Blume–Capel model on the pyrochlore lattice, with J₁, J₂, J₃, J₃′ and D

The infinite pyrochlore lattice has sites (0,0,0), (1,1,0), (1,0,1), (0,1,1), repeated with periods (2,2,0), (2,0,2) and (0,2,2), with metric R² = x² + y² + z². Each site has a spin S = 0 or ±1, and H = Σ J SᵢSⱼ + Σ D Sᵢ², counting each pair once, with couplings labelled by symmetry class.

class | R² | example | pairs per site
1 | 2 | (0,0,0) to (1,1,0) | 3
2 | 6 | (0,0,0) to (2,−1,1) | 6
3 | 8 | (0,0,0) to (−2,2,0), no site at its midpoint | 3
3′ | 8 | (0,0,0) to (2,2,0), a site at its midpoint | 3

Bound the ground-state energy per site, E₀, for (J₁, J₂, J₃, J₃′, D) = (3, 1, 1, −1, 4), (5, 3, 2, 4, 8), (12, 4, 12, 3, 19) and (3, 1, −2, 3, 1).

With spatial averages Q = ⟨S²⟩ and C = ⟨SᵢSⱼ⟩, the energy per site is E = 3J₁C₁ + 6J₂C₂ + 3J₃C₃ + 3J₃′C₃′ + DQ. An inequality that holds in every state of a small cluster can be averaged over all the cluster's symmetry images. That makes it a linear constraint on these moments in any configuration, periodic or not. Below, a, b, c, … are the values on a cluster's sites, in order, and brackets give the classes of their pairs. Each step adds a constraint that the last optimum violates, and minimizes E again. The steps were picked from a wider search, with the final certificate known.

For (3, 1, 1, −1, 4), E = 4Q + 9C₁ + 6C₂ + 3C₃ − 3C₃′. Term by term, E ≥ −21 at the moments (Q, C₁, C₂, C₃, C₃′) = (0, −1, −1, −1, 1).
On the pair a (0,0,0), b (2,2,0) [in class 3′], the integer N = a−b has ⟨N⟩ = 0 and ⟨N²⟩ = 2Q − 2C₃′, so N(N−1) ≥ 0 gives L₁ = Q − C₃′ ≥ 0. It was −1 at the last optimum; now linear programming gives E ≥ −18 at (0, −1, −1, −1, 0).
On (0,0,0), (1,1,0) [in class 1], a² + b² + 2ab ≥ 0 in all 3² states, so L₂ = Q + C₁ ≥ 0. It was −1; now E ≥ −17 at (1, −1, −1, −1, 1).
On the equilateral triangle a (0,0,0), b (2,2,0), c (2,0,2) [bc in class 3; ab, ac in 3′], (b+c−2a)(b+c−2a−1) ≥ 0 gives L₃ = 3Q + C₃ − 4C₃′ ≥ 0. It was −2; now E ≥ −31/2 at (1, −1, −1, −1, 1/2).
On the regular tetrahedron a (0,0,0), b (2,2,0), c (2,0,2), d (0,2,2) [bc, bd, cd in 3; ab, ac, ad in 3′], 2a² − 2ab − 2ac − 2ad + bc + bd + cd ≥ −1 in all 3⁴ states, so L₄ = 1 + 2Q + 3C₃ − 6C₃′ ≥ 0. It was −3; now E ≥ −14 at (1, −1, −1, −1, 0).
On a (1,1,0), b (2,2,0), c (1,0,1), d (0,1,1), e (2,0,2), f (0,2,2), add these lines, whose means follow the arrows:
  2(a² + c² + d²) → 6Q
  4(ac + ad + cd) + 2(ab + ce + df) → 18C₁
  2(ae + af + bc + bd + cf + de) → 12C₂
  be + bf + ef → 3C₃
Over 3⁶ states the least sum is −1, so L₅ = 1 + 6Q + 18C₁ + 12C₂ + 3C₃ ≥ 0. It was −26; now E ≥ −1 at (0, 0, 1/12, −2/3, −1/6).
The certificate is E + 1 = (1/2)L₄ + (1/2)L₅, in which no term is negative. From above, a search of periodic cells suggests S = −1 where y ≡ 0 mod 2; otherwise S = +1 (4-site cell). Per cell SᵢSⱼ sums to −4 over 12, −8 over 24, 12 over 12 and 12 over 12 pairs, and the moments are (1, −1/3, −1/3, 1, 1), so E₀ = −1.
Relative to the ordering energy (a uniformly random configuration’s energy minus this one’s), 8/3 + 1 = 11/3, the gap went 545%, 464%, 436%, 395%, 355%, 0, and dropping one constraint reopens it to 41% (L₄) or 355% (L₅).

For (5, 3, 2, 4, 8), E = 8Q + 15C₁ + 18C₂ + 6C₃ + 12C₃′. With L₁ to L₅, E ≥ −73/3 at (0, 7/9, −1, −1, −1).
On the sites of L₁, a² + b² + 2ab ≥ 0 in all 3² states, so L₆ = Q + C₃′ ≥ 0. It was −1; now E ≥ −64/3 at (1, 4/9, −1, −1, −1).
On a (2,1,−1), b (0,0,0), c (2,2,0), d (1,0,1), e (0,1,1), add:
  ac + bd + be + de → 4C₁
  ab + ad + cd + ce → 4C₂
  ae + bc → 2C₃′
Over 3⁵ states the least sum is −2, so L₇ = 1 + 2C₁ + 2C₂ + C₃′ ≥ 0. It was −10/9; now E ≥ −46/3 at (1/3, 2/3, −1, −1, −1/3).
On a (0,0,0), b (1,1,0), c (2,2,0), d (1,0,1), e (0,1,1), f (2,0,2), g (0,2,2), add:
  2(a² + c² + f² + g²) → 8Q
  2(ab + ad + ae + bc + df + eg) + bd + be + de → 15C₁
  2(bf + bg + cd + ce + dg + ef) → 12C₂
  4(cf + cg + fg) → 12C₃
  4(ac + af + ag) → 12C₃′
Over 3⁷ states the least sum is −1, so L₈ = 1 + 8Q + 15C₁ + 12C₂ + 12C₃ + 12C₃′ ≥ 0. It was −43/3; now E ≥ −973/113 at (9/113, 61/113, −1, 91/339, −9/113).
On a (2,1,−1), b (1,2,−1), c (0,0,0), d (1,1,0), e (2,2,0), f (1,0,1), g (0,1,1), add:
  a² + b² + c² + e² + f² + g² → 6Q
  2(ab + ae + be + cf + cg + fg) − (ad + bd + cd + de + df + dg) → 6C₁
  2(ac + af + bc + bg + ef + eg) → 12C₂
  2(ag + bf + ce) → 6C₃′
Over 3⁷ states the least sum is 0, so L₉ = Q + C₁ + 2C₂ + C₃′ ≥ 0. It was −165/113; now E ≥ −5/2 at (1, 0, −31/60, −4/15, 1/30).
The certificate is E + 5/2 = (3/2)L₇ + (1/2)L₈ + (9/2)L₉ + (1/2)(1 − Q). Take S = 0 where x − 7y − z ≡ 0, 12 mod 24; S = −1 for 2, 4, 6, 8, 10; otherwise S = +1 (24-site cell). Per cell SᵢSⱼ sums to 8 over 72, −44 over 144, −10 over 72 and −16 over 72 pairs, and the moments are (3/4, 1/9, −11/36, −5/36, −2/9), so −5/2 ≤ E₀ ≤ −4/3. The gap, (3/2)·(7/18) + (1/2)·(2/3) + (9/2)·(1/36) + (1/2)·(1/4) = 7/6, comes from L₇ = 7/18, L₈ = 2/3, L₉ = 1/36 and 1 − Q = 1/4. The search did not close it.
Relative to the ordering energy, 16/3 + 4/3 = 20/3, the gap went 345%, 300%, 210%, 109%, 18%, and dropping one constraint widens it to 35% (L₇), 137% (L₈) or 109% (L₉). The simpler choice of S = −1 where z ≡ 0 mod 3; S = +1 for 2; otherwise S = 0 (12-site cell) has moments (2/3, 0, −1/3, 0, 0), so the certificate's nonzero terms are L₇ = 1/3, L₈ = 7/3 and 1 − Q = 1/3, and it lies (3/2)·(1/3) + (1/2)·(7/3) + (1/2)·(1/3) = 11/6 above the lower bound.

For (12, 4, 12, 3, 19), E = 19Q + 36C₁ + 24C₂ + 36C₃ + 9C₃′. With L₁ to L₉, E ≥ −476/31 at (1, −29/31, 1, −67/93, 13/93).
On (0,0,0), (−2,2,0), (−2,0,2) [all pairs in class 3], ab + ac + bc ≥ −1 in all 3³ states, so L₁₀ = 1 + 3C₃ ≥ 0. It was −36/31; now E ≥ −26/3 at (1/3, −1/3, 1/3, −1/3, 1/9).
On the regular tetrahedron a (0,0,0), b (1,1,0), c (1,0,1), d (0,1,1), add:
  a² + b² + c² + d² → 4Q
  2(ab + ac + ad + bc + bd + cd) → 12C₁
Over 3⁴ states the least sum is 0, so L₁₁ = Q + 3C₁ ≥ 0. It was −2/3; now E ≥ −54/7 at (3/7, −1/7, 0, −1/3, 1/7).
On the sites of L₄, b² + c² + d² + ab + ac + ad + 2bc + 2bd + 2cd ≥ 0 in all 3⁴ states, so L₁₂ = Q + 2C₃ + C₃′ ≥ 0. It was −2/21; now E ≥ −64/9 at (5/9, −5/27, 0, −1/3, 1/9).
On the sites of L₈, add:
  b² + c² + d² + e² + f² + g² → 6Q
  2(bc + bd + be + de + df + eg) + ab + ad + ae → 15C₁
  2(bf + bg + cd + ce + dg + ef) → 12C₂
  2(cf + cg + fg) → 6C₃
  ac + af + ag → 3C₃′
Over 3⁷ states the least sum is 0, so L₁₃ = 2Q + 5C₁ + 4C₂ + 2C₃ + C₃′ ≥ 0. It was −10/27; now E ≥ −5 at (1/2, −1/6, 1/12, −1/3, 1/6).
On the sites of L₁₀, a² + b² + c² + 2ab + 2ac + 2bc ≥ 0 in all 3³ states, so L₁₄ = Q + 2C₃ ≥ 0. It was −1/6; now E ≥ −14/3 at (2/3, −2/9, 1/9, −1/3, 0).
The certificate is E + 14/3 = (14/3)L₁₀ + 2L₁₁ + 3L₁₂ + 6L₁₃ + 2L₁₄. Take S = −1 at (1,−1,−2), (1,2,−1), (0,3,−1), (0,0,0), (3,3,0), (1,0,1), (0,5,1), (3,1,2), (0,2,2), (1,−2,3), (2,1,3), (0,4,4); S = +1 at (0,2,−2), (1,3,−2), (1,−2,−1), (0,−1,−1), (1,1,0), (0,4,0), (0,1,1), (3,2,1), (1,−1,2), (2,0,2), (3,0,3), (0,3,3); otherwise S = 0, with periods (4,0,0), (2,6,0), (2,0,6) (36-site cell). Per cell SᵢSⱼ sums to −24 over 108, 24 over 216, −36 over 108 and 0 over 108 pairs, which matches the optimum, so E₀ = −14/3.
Relative to the ordering energy, 38/3 + 14/3 = 52/3, the gap went 62%, 23%, 18%, 14%, 1.9%, 0, and dropping one constraint reopens it to 13% (L₁₀), 16% (L₁₁), 0.64% (L₁₂), 11% (L₁₃) or 1.9% (L₁₄). For general couplings the multipliers are (2J₁ − 2J₂ + 3J₃ − 2D)/3 on L₁₀, (2J₁ − 5J₂)/2 on L₁₁, (6J₃′ − 3J₂)/2 on L₁₂, 3J₂/2 on L₁₃ and J₂ + D − J₁ − 3J₃′ on L₁₄. Varying J₂ alone, the proof holds for 2 ≤ J₂ ≤ 24/5.

For (3, 1, −2, 3, 1), E = Q + 9C₁ + 6C₂ − 6C₃ + 9C₃′. With L₁ to L₁₄, E ≥ −15 at (1, −1/3, 1/3, 1, −1).
On (0,0,0), (1,1,0), (2,2,0) [ab, bc in 1; ac in 3′], a² + c² + ab + 2ac + bc ≥ 0 in all 3³ states, so L₁₅ = Q + C₁ + C₃′ ≥ 0. It was −1/3; now E ≥ −14 at (1, 0, 0, 1, −1).
The certificate is E + 14 = 3L₇ + 3L₁₅ + 2(1 − Q) + 6(1 − C₃) + 3(1 + C₃′). Take S = −1 at (0,0,0), (1,1,0), (−2,2,0), (−1,3,0), (1,0,1), (0,1,1), (3,2,1), (2,3,1), (0,−2,2), (−2,0,2), (3,1,2), (1,3,2), (0,−1,3), (−1,0,3), (2,1,3), (1,2,3); otherwise S = +1, with periods (4,4,0), (4,0,4), (0,4,4) (32-site cell). Per cell SᵢSⱼ sums to 0 over 96, 0 over 192, 96 over 96 and −96 over 96 pairs, which matches the optimum, so E₀ = −14.
Relative to the ordering energy, 2/3 + 14 = 44/3, the gap went 6.8%, 0, and dropping one constraint reopens it to 6.8% (L₁₅). Dropping just L₇ costs nothing. As C₁ = L₁₅ + (1 − Q) − (1 + C₃′), any configuration within ε of E₀ has −(1/3)ε ≤ C₁ ≤ (1/2)ε.

The searches whose results were kept took 0.5 s.